Necessary and sufficient conditions for the finite-range well (1 − r)²/r^(3/2) to bind

In the continuum in three dimensions, H = −∇² − g v(r) (ħ = 1, mass ½), with v(r) = (1 − r)²/r^(3/2) for r < 1 and v = 0 beyond. For angular momenta ℓ = 0, 1, 3, 4, 5, 7 and 12, bound the coupling at which the first bound state appears.

Bounds and their coefficients are rounded outwards (lower bounds down, sufficient couplings up). The table of lower bounds and the errors come from the printed numbers.

With t = ln r and λ = ℓ + ½, a sector binds exactly when some w(t), which stands for √r times the radial function, has ∫(w′² + λ²w²) dt < g∫q w² dt, where q = r²v. Hölder's inequality and the sharp Sobolev inequality on the line then require g^p I(p) ≥ C(2λ)^(2p−1), with I(p) = ∫q^p dt and C = p^p Γ(p)²/((p − 1)^(p−1) Γ(2p)) (Glaser–Martin–Grosse–Thirring). p = 1 is Bargmann's condition.

I(1) = ∫₀¹ [1/√r − 2√r + r^(3/2)] dr = 2 − 4/3 + 2/5 = 16/15 ≈ 1.06667, so g ≥ 15λ/8
I(5/4) ≈ 0.677624, so g ≥ 3.5202λ^(6/5)
I(3/2) ≈ 0.443290, so g ≥ 4.3926λ^(4/3)
I(2) = ∫₀¹ [1 − 4r + 6r² − 4r³ + r⁴] dr = 1 − 2 + 2 − 1 + 1/5 = 1/5 = 0.2, so g ≥ 5.1639λ^(3/2)
I(3) = ∫₀¹ [√r − 6r^(3/2) + 15r^(5/2) − 20r^(7/2) + 15r^(9/2) − 6r^(11/2) + r^(13/2)] dr = 2/3 − 12/5 + 30/7 − 40/9 + 30/11 − 12/13 + 2/15 = 2048/45045 ≈ 0.0454656, so g ≥ 5.4102λ^(5/3)
I(4) = ∫₀¹ [r − 8r² + 28r³ − 56r⁴ + 70r⁵ − 56r⁶ + 28r⁷ − 8r⁸ + r⁹] dr = 1/2 − 8/3 + 7 − 56/5 + 35/3 − 8 + 7/2 − 8/9 + 1/10 = 1/90 ≈ 0.0111111, so g ≥ 5.2850λ^(7/4)
I(6) = ∫₀¹ [r² − 12r³ + 66r⁴ − 220r⁵ + 495r⁶ − 792r⁷ + 924r⁸ − 792r⁹ + 495r¹⁰ − 220r¹¹ + 66r¹² − 12r¹³ + r¹⁴] dr = 1/3 − 3 + 66/5 − 110/3 + 495/7 − 99 + 308/3 − 396/5 + 45 − 55/3 + 66/13 − 6/7 + 1/15 = 1/1365 ≈ 0.000732601, so g ≥ 4.9692λ^(11/6)
p → ∞ is Hardy's bound. q peaks at r ≈ 0.200, where dq/dr = (5r − 1)(r − 1)/(2√r) vanishes, and q ≤ 0.28622 gives g ≥ 3.4938λ².

The resulting lower bounds on g are:
ℓ | p = 1 | 5/4 | 3/2 | 2 | 3 | 4 | 6 | ∞
0 | 0.937 | 1.53 | 1.74 | 1.825 | 1.70 | 1.57 | 1.39 | 0.873
1 | 2.81 | 5.72 | 7.54 | 9.48 | 10.63 | 10.74 | 10.45 | 7.86
3 | 6.56 | 15.8 | 23.3 | 33.8 | 43.6 | 47.3 | 49.40 | 42.7
4 | 8.43 | 21.4 | 32.6 | 49.2 | 66.3 | 73.4 | 78.3 | 70.7
5 | 10.3 | 27.2 | 42.6 | 66.6 | 92.7 | 104 | 113.1 | 105
7 | 14.0 | 39.5 | 64.4 | 106 | 155 | 179 | 199 | 196
12 | 23.4 | 72.9 | 127 | 228 | 364 | 439 | 509 | 545

As v never rises, the s wave also needs √g ∫√v dr ≥ π/2 (Calogero–Cohn), and ∫√v dr ≈ 3.20000 gives g ≥ 0.24.

Any trial w gives a sufficient coupling, the left side's integral over the right's. Calogero's has a kink at r = R, and the Sobolev optimizers are smooth.
ℓ = 0: √min(r/R, R/r) with R = 0.14 gives 1/0.41594, or 2.41. sech(ln(r/0.1)/2) gives (4/3)/0.705848, or 1.889.
ℓ = 1: min(r/R, R/r)^(3/2) with R = 0.18 gives 3/0.17893, or 16.8. sech³(ln(r/0.14)/2) gives (192/35)/0.500510, or 10.961.
ℓ = 3: min(r/R, R/r)^(7/2) with R = 0.19 gives 7/0.080729, or 86.8. sech⁵(7 ln(r/0.17)/10) gives (512/33)/0.310604, or 49.96.
ℓ = 4: min(r/R, R/r)^(9/2) with R = 0.19 gives 9/0.063093, or 142.7. sech⁸(9 ln(r/0.17)/16) gives (294912/12155)/0.304031, or 79.81.
ℓ = 5: min(r/R, R/r)^(11/2) with R = 0.19 gives 11/0.051747, or 213. sech⁸(11 ln(r/0.18)/16) gives (32768/1105)/0.253852, or 116.82.
ℓ = 7: min(r/R, R/r)^(15/2) with R = 0.19 gives 15/0.038033, or 395. sech⁸(15 ln(r/0.19)/16) gives (98304/2431)/0.189836, or 213.1.
ℓ = 12: min(r/R, R/r)^(25/2) with R = 0.19 gives 25/0.022858, or 1094. sech⁸(25 ln(r/0.2)/16) gives (163840/2431)/0.115597, or 584.

A validated node count gives the true thresholds, and relative errors are measured from the middle of its interval. The table has them for the better upper bound and for the best finite p above. Its last columns share out the latter's loss, unless that is negligible, between the two inequalities, in the true state (uncertified).
ℓ | between | upper bound's error | p | its error | Hölder's share | Sobolev's
0 | 1.8763 and 1.8764 | 0.67% | 2 | 2.7% | 82% | 18%
1 | 10.8894 and 10.8895 | 0.66% | 4 | 1.4% | 71% | 29%
3 | 49.778 and 49.779 | 0.36% | 6 | 0.76% | 67% | 33%
4 | 79.688 and 79.689 | 0.15% | 6 | 1.7% | 60% | 40%
5 | 116.583 and 116.584 | 0.20% | 6 | 3.0% | 57% | 43%
7 | 211.33 and 211.34 | 0.84% | 6 | 5.8% | 55% | 45%
12 | 570.4 and 570.5 | 2.4% | 6 | 11% | 54% | 46%